An image state above a dielectric film in a pressing field

A film of thickness d = 20 and permittivity 11/9 lies on a metal, so v = 0.025/z + 0.2475Σ (−0.1)ⁿ⁻¹/(z + 20n) over n ≥ 1. In atomic units H = −½ d²/dz² + V on the continuum z > 0, with a hard wall at 0 and V = −v + 0.0002z. Enclose E, the second level.

Bounds are rounded outwards (lower ones down, upper ones up), and coefficients so as to raise the parabola. Gaps and percentages come from the printed numbers.

Near 0, v ≈ 0.025/z + 0.01179, and far out v ≈ 0.25/z − (45/11)/z². Since V ≥ −0.25/z, the Coulomb level with one node, n = 2, gives E ≥ −0.25²/(2·2²) = −1/128. V is concave in z², so it lies below the parabola −0.003124 + 0.000004259z² that touches at z = 35. Its frequency is ω = √0.000008518, so E ≤ −0.003124 + 3.5ω ≤ 0.007091.

Some values, each from the unrounded v:
z | z·v | V | parabola
0.9 | 0.0351 | −0.0389 | −0.00312
3 | 0.0557 | −0.0180 | −0.00309
8 | 0.0919 | −0.00988 | −0.00285
20 | 0.141 | −0.00305 | −0.00142
30 | 0.164 | 5.45e-4 | 7.09e-4
50 | 0.189 | 0.00622 | 0.00752
80 | 0.208 | 0.0134 | 0.0241
200 | 0.231 | 0.0388 | 0.167

Temple's E ≥ ⟨H⟩ − variance/(ρ − ⟨H⟩) needs a floor ρ under all but two levels. Counting nodes in a staircase below V gives ρ = 0.00995.

Lehmann's and Ritz's bounds from z (1 + (α − 0.025)z)exp(−αz), with a geometric sequence of α chosen afresh in each row. The moments (uncertified) are Ritz's, and the variance is that of the mixture with the highest Temple bound. Gaps are relative to the last ⟨v⟩.
functions | first α | ratio | ⟨z⟩ | ⟨v⟩ | variance | lower | upper | gap/⟨v⟩ | seconds, given the α
2 | 0.089 | 1.3 | 37.5 | 0.00565 | 4.0e-6 | 0.00473 | 0.00568 | 0.15 | 0.02
3 | 0.12 | 1.2 | 32.5 | 0.00614 | 7.7e-7 | 0.00508 | 0.00524 | 0.026 | 0.02
4 | 0.09 | 1.2 | 31.8 | 0.00619 | 4.5e-7 | 0.005147 | 0.005200 | 0.0085 | 0.02
6 | 0.08 | 1.2 | 31.5 | 0.00621 | 5.3e-8 | 0.0051795 | 0.0051841 | 7.4e-4 | 0.03
9 | 0.09 | 1.2 | 31.5 | 0.00621 | 2.7e-9 | 0.00518307 | 0.00518324 | 2.7e-5 | 0.05
13 | 0.08 | 1.2 | 31.5 | 0.00621 | 1.6e-11 | 0.0051831853 | 0.0051831886 | 5.3e-7 | 0.06

So 0.0051831853 ≤ E ≤ 0.0051831886. Half of the variance comes from z < 38 with two functions, and from z < 60 with 13. Relative to ⟨v⟩, the earlier lower bound falls short of the best upper one by 209% (Coulomb).

Some low levels:
level | parabola | lower | upper
1 | −0.00045 | −0.0019219 | −0.0019218
2 | 0.007091 | 0.0051831 | 0.0051832
3 | 0.012262 | 0.0101137 | 0.0101145
4 | 0.01653 | 0.0141739 | 0.0141782